Two spin-½ fermions on a ring with a well

Two spin-½ fermions (ħ = m = 1) move in the continuum on a ring of circumference 6, with −3 ≤ x ≤ 3, in the potential v(x) = −2χ[−0.25, 0.25], where χ is 1 on its interval and 0 elsewhere. They have the Gaussian repulsion w(r) = 0.5 exp(−4r²) along the chord r = (6/π)|sin(πΔx/6)|. E is the lowest singlet without flux. What does a flux Φ of half a quantum do?

Bounds, including those on one-particle levels, are rounded outwards (lower ones down, upper ones up). Tabulated gaps come from the printed numbers.

The lowest one-particle levels are:
Φ | orbital | free wavenumber | energy to first order in v | certified at least
0 | 1 | 0 | 0 − 0.167 | −0.387
0 | 2, 3 | ±(1/3)π | 0.548 − 0.167 ± 0.159 | 0.295, 0.540
0 | 4, 5 | ±(2/3)π | 2.193 − 0.167 ± 0.138 | 1.931, 2.161
½ | 1, 2 | ±(1/6)π | 0.137 − 0.167 ± 0.165 | −0.370, 0.134
Dropping w gives E ≥ −2 × 0.387 = −0.774.

A preliminary trial state gives E ≤ −0.62. Bazley's inequality w ≥ P[P(w + c)⁻¹P]⁻¹P − c holds for any projection P and shift c > 0. If P keeps the orbital products with energy under the cutoff −0.62 + c, all others stay at or above −0.62, and a finite matrix gives the bound. For the orbitals (1,1) alone, ⟨w⟩ ≈ 0.162 would become 1/1.615 − 0.5 ≈ 0.119 at c = 0.5. The cutoff −0.12 keeps one singlet and gives −0.655. The final trial state's main configurations in the first eight orbitals have these uncertified weights.
orbitals | energy | in that matrix's lowest state | in the final trial state
(1,1) | −2 × 0.387 = −0.774 | 1.0000 | 0.9817
(1,2) | −0.387 + 0.295 = −0.092 | left out | 0.0159
(2,2) | 2 × 0.295 = 0.590 | left out | 0.0008
(3,3) | 2 × 0.540 = 1.080 | left out | 0.0006
(1,4) | −0.387 + 1.931 = 1.544 | left out | 0.0005
all others | – | under 0.0005 | 0.0005

Rayleigh–Ritz gives upper bounds, and gaps are relative to w's effect, 0.146.
c | cutoff | states | lower | upper | gap | time
0.5 | −0.12 | 1 | −0.655 | −0.611 | 30% | 20 ms
1 | 0.38 | 3 | −0.641 | −0.621 | 14% | 20 ms
3 | 2.38 | 9 | −0.6304 | −0.6253 | 3.5% | 20 ms
10 | 9.38 | 31 | −0.62796 | −0.62717 | 0.54% | 30 ms
30 | 29.38 | 94 | −0.62781 | −0.62759 | 0.15% | 30 ms
At the fixed cutoff 9.38, c = 0.5 gives −0.63612, c = 5 gives −0.62852, c = 10 gives −0.62796 and c = 11 gives only the omitted states' 9.38 − 11 = −1.62. Altogether −0.62781 ≤ E ≤ −0.62759. Even without w, the enclosures of the orbital energies would leave a gap of 0.00022.

The same method encloses the other states.
state | bound without w | main orbitals and weight | lower | upper | minus E
lowest triplet at Φ = 0 | −0.092 | (1,2), over 99% | −0.08752 | −0.08737 | [0.54007, 0.54044]
lowest singlet at Φ = ½ | −0.740 | (1,1), 99% | −0.56922 | −0.56897 | [0.05837, 0.05884]
lowest triplet at Φ = ½ | −0.236 | (1,2), over 99% | −0.22939 | −0.22926 | [0.39820, 0.39855]
The flux raises the ground state by between 0.05837 and 0.05884. The ground state is a singlet at both fluxes.

Other repulsions give:
w | ground state at Φ = 0 | at Φ = ½ | shift
0.05 exp(−4r²) | singlet [−0.75761, −0.75738] | singlet [−0.72185, −0.72160] | [0.03553, 0.03601]
0.125 exp(−4r²) | singlet [−0.73411, −0.73388] | singlet [−0.69516, −0.69491] | [0.03872, 0.03920]
0.25 exp(−4r²) | singlet [−0.69658, −0.69635] | singlet [−0.65177, −0.65153] | [0.04458, 0.04505]
0.75 exp(−4r²) | singlet [−0.56756, −0.56735] | singlet [−0.49239, −0.49214] | [0.07496, 0.07542]